Weighted cluster bounds for the Kondo lattice model on the two-leg ladder at n = 5/8

Spin-½ electrons move on an infinite one-dimensional lattice with sites A and B in each cell. Each site i also has a localized spin ½, labelled i′. Each cell's bonds, with the far end's cell offset in brackets, are of two types:
  α (legs): A–A(1), B–B(1)
  β (rungs): A–B
Each site has three bonds.

  H = −Σ_bonds t T_ij + Σ_sites J_K S_i·S_i′,

with T_ij = Σ_σ (c†_iσ c_jσ + h.c.), n_i = n_i↑ + n_i↓ and S_i the spin at i. Here t = 1 and J_K = 3. There are n = 5/8 electrons per site, or 5/4 per cell, and e is the ground-state energy per site. How well do clusters of 2 to 5 sites, and stars, bound e from below?

Bounds are rounded outwards (lower ones down, upper ones up), and levels are rounded down unless marked “about”. Unless stated otherwise, gaps and percentages come from the printed numbers.

Single bonds. Sharing each site's terms equally among its bonds writes H − μ Σ n_i, with μ = −2.2, as a sum of two-site operators h.
  α, 2 per cell: h = −T_12 + (S_1·S_1′ + S_2·S_2′) + (11/15)(n_1 + n_2). With N = 0 to 4 electrons the lowest levels are 0, 29/60 − 0.5√7 ≥ −0.8396, −0.8407, 1.95 − 0.5√7 ≥ 0.6271 and 44/15.
  β, 1 per cell: the same h as α.
A cell has ⟨Σ n_i⟩ = 1.25, so e ≥ [2 × (−0.8407) − 0.8407 − 2.2 × 1.25]/2 ≥ −2.6361.

Stars. Give each site its own terms, with μ = −1.8, and half of each of its bonds. Its neighbours then enter through a single orbital 2, with hopping ½√(Σt²).
  Σt² = 3 × 1², so h = −√0.75 T_12 + 3 S_1·S_1′ + 1.8 n_1, with lowest levels 0, −0.225 − 0.025√1281 ≥ −1.1198, −1.0963, −0.6275 and 3.6 for N = 0 to 4.
So e ≥ [2 × (−1.1198) − 1.8 × 1.25]/2 = −2.2448.

Upper bounds come from trial states. Uncorrelated sites, filled at random so as to minimize just the on-site terms, have energy −1.40625. A Fermi sea among frozen local spins (hardly any net spin) gives e ≤ −1.4139. Matrix-product states of bond dimension 16, 40 and 100 give e ≤ −1.9463, −1.9826 and −1.9937. A gap is the distance from a lower bound to −1.9937, relative to the energy −1.40625 + 1.9937 ≈ 0.5875 gained over the uncorrelated sites.

Anderson's clusters. Averaging a ground state over the lattice's symmetries keeps its energy and gives equivalent terms equal means. All sites are equivalent. So if a cluster operator h has the same total coefficient, for each type of term, as one cell of H − μ Σ n_i, then 2e − 1.25μ = ⟨h⟩, which is at least the lowest level λ of h over all sectors of particle number and Sᶻ. Each bound has its own best μ, and a cluster's means refer to a mixture of the lowest states of h with the right density. The table gives the lower bound on e when each total is shared equally, and when the shares are optimized. Sites are named by position, so B1 is site B of cell 1.
row | sites | shape | bonds | largest sector | equal weights | optimized | gap | seconds
(a) | A0 B0 A1 | path | 1α 1β | 56 | −2.4889 | −2.3788 | 66% | 0.1
(b) | A0 B0 A1 B1 | 4-ring | 2α 2β | 346 | −2.2444 | −2.2444 | 43% | 0.2
(c) | A0 A1 B1 A2 | star | 2α 1β | 346 | −2.3132 | −2.1782 | 31% | 0.4
(d) | A0 B0 A1 B1 A2 | 4-ring, one dangling site | 3α 2β | 2252 | −2.1971 | −2.1407 | 25% | 4
Optimized, (c) with 4 sites beats every equal-weight row. At equal size, optimized (c) beats (b) despite having fewer bonds.

Number the sites as listed, from 1. Row (a) has bonds α 13, β 12. Its optimized weights, at μ = −2.22, round to
  h = −2 T_13 − T_12 + 3.78 S_1·S_1′ + 0.2 S_2·S_2′ + 2.02 S_3·S_3′ + 2.56 n_1 + 0.28 n_2 + 1.6 n_3.
With 0, 1, 2, … electrons the lowest levels are about 0.00, −1.986, −1.982, −1.77, −0.96, 2.45, 8.88. The proved minimum gives e ≥ [−1.9857 − 2.22 × 1.25]/2 ≥ −2.3804. A separate certificate, not shown, has less rounded coefficients, and its own minimum over all particle numbers gives −2.3788.

Row (c) has bonds α 12 24, β 23. In its certificate, at μ = −2.11, h is the sum over rows of the coefficient times the average of the operators.
operators | equal share | mean at equal shares (uncertified) | optimized coefficient, rounded
S_i·S_i′, total 6:
  S_1·S_1′, S_4·S_4′ | 1/2 | −0.36 | 1.51
  S_2·S_2′ | 1/4 | −0.17 | 3.73
  S_3·S_3′ | 1/4 | −0.36 | 0.76
n_i, total 4.22:
  n_1, n_4 | 1/2 | 0.58 | 1.19
  n_2 | 1/4 | 0.75 | 2.43
  n_3 | 1/4 | 0.58 | 0.6
The terms that leave no choice add −2(T_12 + T_24)/2 − T_23.
The levels are about 0.00, −1.709, −1.719, −1.719, −1.45, −0.31, 0.84, 2.63, 8.44. The proved minimum gives e ≥ [−1.7193 − 2.11 × 1.25]/2 = −2.1784. A separate certificate with less rounded coefficients gives −2.1782. Equal weights let ⟨S_2·S_2′⟩ exceed ⟨S_3·S_3′⟩ by 0.19, and the optimum brings both to about −0.39.

Reweighting (c) gains 0.1350, or 42% of its gap at equal weights. By the unrounded bounds of separate runs, reweighting only S_i·S_i′ gives 32% of that gain and only n_i gives 9%.

The gap 0.1845 of (c) splits among the terms of H by the difference of their uncertified means:
term | coefficient per site | mean in the bound | in the best trial state | part of the gap
T_ij on α bonds | −1 | 0.670 | 0.511 | 0.159
T_ij on β bonds | −0.5 | 0.670 | 0.517 | 0.077
S_i·S_i′ | 3 | −0.391 | −0.408 | −0.051

Result: −2.1407 ≤ e ≤ −1.9937, a gap of 25%. The lower bound comes from row (d), by a separate certificate that is not shown. The best mean-field energy found, −1.4139, is too high by 0.5798 to 0.7268.